A local average in the hard-core lattice gas on a two-dimensional net with coordination 4 and 5

The infinite net has sites A, B and C in each cell (x,y). The bonds are A–A(0,1), A–B(−1,0), A–C, A–C(0,−1), B–B(0,1), B–C, C–C(0,1) and their translates, where a bare letter means cell 0. Each site holds n = 0 or 1 particles. The Boltzmann weight has a factor (1 − nᵢnⱼ) for each bond. Bound ⟨nᵢ⟩ on site A, averaged over the lattice's symmetries, in any periodic Gibbs state.

Bounds are rounded outwards (lower ones down, upper ones up), and the gaps between them come from the printed numbers.

Averaging over lattice symmetries keeps a state Gibbs. In a Gibbs state any finite set of free sites has Boltzmann probabilities given its boundary (the Dobrushin–Lanford–Ruelle equations), but the boundary's distribution is unknown. So any quantity's average lies between its least and greatest conditional mean, and terms that average to zero by symmetry may be added to it first. The tables give these conditional means, with one boundary state for each distinct row of means, and in each ⟨X⟩ is the wanted average. Boundary states that break an exclusion, or leave the free sites no allowed state, cannot occur and are left out.

Let site 0 = A be free, with the boundary 1 = A(0,1), 2 = A(0,−1), 3 = B(−1,0), 4 = C, 5 = C(0,−1). Take X = n₀ and Y = (n₄ + n₅)/2. By symmetry ⟨X⟩ = ⟨Y⟩.
boundary | odds 0:1 | X | Y | X − (X − Y) | X − (1/2)(X − Y)
00000 | 1:1 | 1/2 | 0 | 0 | 1/4
00001 | 1:0 | 0 | 1/2 | 0.500 | 1/4
00100 | 1:0 | 0 | 0 | 0 | 0
X − (X − Y) is least at 00000 and 00100, so ⟨X⟩ ≥ 0. X − (1/2)(X − Y) is greatest at 00000 and 00001, so ⟨X⟩ ≤ 1/4.

Let sites 0 = A and 1 = A(0,1) be free, with the boundary 2 = A(0,−1), 3 = B(−1,0), 4 = C, 5 = C(0,−1), 6 = A(0,2), 7 = B(−1,1), 8 = C(0,1). Take X = (n₀ + n₁)/2, Y = (n₂ + n₄ + n₅ + n₆ + n₈)/5, V = (n₀n₇ + n₁n₃)/2 and W = (n₂n₃ + n₆n₇)/2. By symmetry ⟨X⟩ = ⟨Y⟩ and ⟨V⟩ = ⟨W⟩.
boundary | odds 00:01:10 | X | Y | V | W | X − (5/8)(X − Y) + (1/4)(V − W) | X − (5/13)(X − Y)
0000000 | 1:1:1 | 1/3 | 0 | 0 | 0 | 1/8 | 0.205
0000001 | 1:0:1 | 1/4 | 1/5 | 0 | 0 | 0.219 | 3/13
0000010 | 1:0:1 | 1/4 | 0 | 1/4 | 0 | 0.156 | 0.154
0000011 | 1:0:1 | 1/4 | 1/5 | 1/4 | 0 | 0.281 | 3/13
0000110 | 1:0:1 | 1/4 | 1/5 | 1/4 | 1/2 | 0.156 | 3/13
0001001 | 1:0:0 | 0 | 2/5 | 0 | 0 | 0.250 | 0.154
0001010 | 1:0:0 | 0 | 1/5 | 0 | 0 | 1/8 | 0.077
0001110 | 1:0:0 | 0 | 2/5 | 0 | 1/2 | 1/8 | 0.154
1010100 | 1:0:0 | 0 | 3/5 | 0 | 0 | 0.375 | 3/13
1010110 | 1:0:0 | 0 | 3/5 | 0 | 1/2 | 0.250 | 3/13
X − (5/8)(X − Y) + (1/4)(V − W) is least at 0000000, 0001010 and 0001110, so ⟨X⟩ ≥ 1/8. X − (5/13)(X − Y) is greatest at 0000001, 0000011 and three other rows, so ⟨X⟩ ≤ 3/13.

Let sites 0 = C(0,−1) and 1 = A be free, with the boundary 2 = A(0,−1), 3 = B(0,−1), 4 = C, 5 = C(0,−2), 6 = A(0,1), 7 = B(−1,0). Take X = (n₀ + n₁)/2, Y = (n₂ + n₄)/2, V = (n₀n₆ + n₁n₅)/2 and W = n₂n₄. By symmetry ⟨X⟩ = ⟨Y⟩ and ⟨V⟩ = ⟨W⟩.
boundary | odds 00:01:10 | X | Y | V | W | X − (X − Y) | X − (2/5)(X − Y) + (1/5)(V − W)
000000 | 1:1:1 | 1/3 | 0 | 0 | 0 | 0 | 1/5
000001 | 1:0:1 | 1/4 | 0 | 0 | 0 | 0 | 0.150
000010 | 1:0:1 | 1/4 | 0 | 1/4 | 0 | 0 | 1/5
000101 | 1:0:0 | 0 | 0 | 0 | 0 | 0 | 0
001000 | 1:0:0 | 0 | 1/2 | 0 | 0 | 0.500 | 1/5
101000 | 1:0:0 | 0 | 1 | 0 | 1 | 1.000 | 1/5
X − (X − Y) is least at 000000, 000001 and two other rows, so ⟨X⟩ ≥ 0. X − (2/5)(X − Y) + (1/5)(V − W) is greatest at 000000, 000010 and two other rows, so ⟨X⟩ ≤ 1/5.

Using every such identity gives a linear program for the boundary states' probabilities. Each row below adds one set of free sites, which replaces any that it contains. Gaps are relative to |⟨nᵢ⟩|, which is 0.179 at the last row's midpoint.
region added | unknowns | ⟨nᵢ⟩ ≥ | ⟨nᵢ⟩ ≤ | gap | time
each single site | 19 | 0.117 | 0.250 | 74% | <0.01 s
C(0,−1), A | 30 | 0.117 | 0.200 | 46% | <0.01 s
B, B(0,1) | 35 | 0.128 | 0.197 | 39% | <0.01 s
A, A(0,1) | 57 | 0.128 | 0.194 | 37% | 0.01 s
A, C, A(0,1) | 44 | 0.128 | 0.194 | 37% | 0.01 s
C(0,−1), A, A(0,1) | 134 | 0.163 | 0.194 | 17% | 0.03 s
C(0,−1), A, C, A(0,1) | 59 | 0.163 | 0.194 | 17% | 0.01 s
A, C, A(0,1), C(0,1), A(0,2) | 86 | 0.163 | 0.194 | 17% | 0.01 s
A, C, B(−1,1), A(0,1), C(0,1), A(0,2) | 128 | 0.173 | 0.192 | 11% | 0.03 s
C(0,−1), A, C, B(−1,1), A(0,1), C(0,1), A(0,2) | 374 | 0.173 | 0.184 | 6.1% | 0.2 s

In row 10, the range is [0.058, 0.501] from one region and its own symmetries alone, [0.166, 0.194] with identities between single sites and [0.172, 0.186] with those between pairs. With an added weight w^(nᵢ) for each site, row 10 gives [0.164, 0.172] at w = 4/5, [0.167, 0.177] at w = 7/8, [0.178, 0.191] at w = 8/7 and [0.181, 0.196] at w = 5/4.